A strict-correlation bound on the ground state of five electrons hopping on 9 sites of a kagome lattice

A finite lattice model has five spin-polarized electrons, at most one per site. Along two unit vectors at 60°, the sites are A (2,0), B (2,1), C (0,2), D (2,2), E (0,3), F (1,3), G (2,3), H (3,3), J (2,4):

    A
     B
  C   D
   E F G H
        J

The Coulomb pair energy 36/r is rounded to w = 36, 21, 18, 14, 12, 10, 10, 9 at squared distances r² = 1, 3, 4, 7, 9, 12, 13, 16. A uniform field, adding 11 per unit of the first coordinate, gives the rounded site energies v = A 22, B 22, C 0, D 22, E 0, F 11, G 22, H 33, J 22. With n_i counting the particles on site i, the Hamiltonian is Ĥ = T + Σ v_i n_i + W, where W is the total repulsion and T hops with amplitude −t = −2 along the bonds AB, BD, CE, DF, DG, EF, FG, GH, GJ, HJ. E₀ is its lowest eigenvalue.

Bounds are rounded outwards (lower ones down, upper ones up). Gaps come from the printed numbers.

The pair energies are
   B  C  D  E  F  G  H  J
A 36 18 18 14 14 12 10  9
B    21 36 18 21 18 14 12
C       18 36 21 14 10 10
D          21 36 36 21 18
E             36 18 12 14
F                36 18 21
G                   36 36
H                      36

Upper bounds. Without hopping, the best configuration (list of occupied sites) is ACDEJ, with repulsion 18 + 18 + 14 + 9 + 18 + 36 + 10 + 21 + 18 + 14 = 176 and site energy 66, so E₀ ≤ 242. A trial vector from diagonalizing 126 states gives E₀ ≤ 239.304, with ⟨n⟩ = A 0.99, B 0.02, C 1.00, D 0.74, E 0.99, F 0.11, G 0.14, H 0.04, J 0.97. Gaps are relative to the 2.696 that hopping gains.

Lower bounds. For any potential u, Ĥ = (T + Σ (v_i + u_i) n_i) + (W − Σ u_i n_i). The first part describes free fermions, and is at least the sum of its lowest filled levels, which are rounded down here. The second is classical, and is at least its minimum over the 126 configurations.
1. Take u = 0. The filled levels sum to −2.163 + 1.784 + 10.507 + 18.886 + 19.771 = 48.785. The classical minimum is 167, at ACFHJ. So E₀ ≥ 215.785 (gap 872%).
2. Take u = −v, which leaves bare hopping. The filled levels sum to −5.432 − 2.967 − 2.494 − 1.127 + 0.890 = −11.130. The classical minimum is 176 + 66 = 242, at ACDEJ. So E₀ ≥ 230.870 (gap 313%).
3. Take the mean field of the trial occupations, Σ_{j≠i} w_ij ⟨n_j⟩, rounded and shifted: u = (3, 63, 27, 30, 31, 69, 56, 35, 0). The filled levels sum to 21.835 + 24.933 + 26.160 + 31.757 + 51.566 = 156.251. The classical minimum is 209 − 250 = −41, at BCFGH. So E₀ ≥ 115.251 (gap 4601%).
4. Maximize over u, which is Kohn–Sham theory with the strictly correlated functional, and round: u = (2, 18, 16, 10, 28, 27, 15, 0, 4). The filled levels sum to 15.670 + 23.745 + 24.909 + 27.850 + 30.340 = 122.514. The classical minimum is 183 − 67 = 116, at ABCFJ (tied with ABEFJ, ACDEJ, ACEFH, ACEFJ, ACEGJ and BCEGJ). So E₀ ≥ 238.514 (gap 29%).

Before u is rounded, mixtures of the free ground states and of the classical minima share one density, A 0.99, B 0.04, C 1.00, D 0.74, E 0.97, F 0.12, G 0.14, H 0.09, J 0.91 (uncertified). The determinant of the filled levels is itself a trial state, with energy at most 240.1. The gap of 0.790 has two sources: the trial vector lies 0.358 above step 4's sum of levels and 0.432 above its classical minimum. Eight of the vector's likeliest configurations are
configuration | repulsion W | Σu | W − Σu above its minimum | probability
ACDEJ | 176 | 60 | 0 | 0.708
ACEGJ | 181 | 65 | 0 | 0.127
ACEFJ | 193 | 77 | 0 | 0.092
ACDEH | 178 | 56 | 6 | 0.019
ABCEJ | 188 | 68 | 4 | 0.015
ACEHJ | 169 | 50 | 3 | 0.0099
ACDFJ | 183 | 59 | 8 | 0.0081
ACEFH | 189 | 73 | 0 | 0.0045

Changing the hopping, with u optimized anew and each gap relative to that hopping's gain:
t | E₀ ≥, with u = 0 | E₀ ≥, best u | E₀ ≤ | gap
1 | 219.0 | 241.060 | 241.301 | 34%
2 | 215.7 | 238.514 | 239.304 | 29%
8 | 190.6 | 214.31 | 217.09 | 11%
20 | 129.3 | 154.59 | 158.60 | 4.8%
80 | −200.6 | −173.36 | −167.64 | 1.4%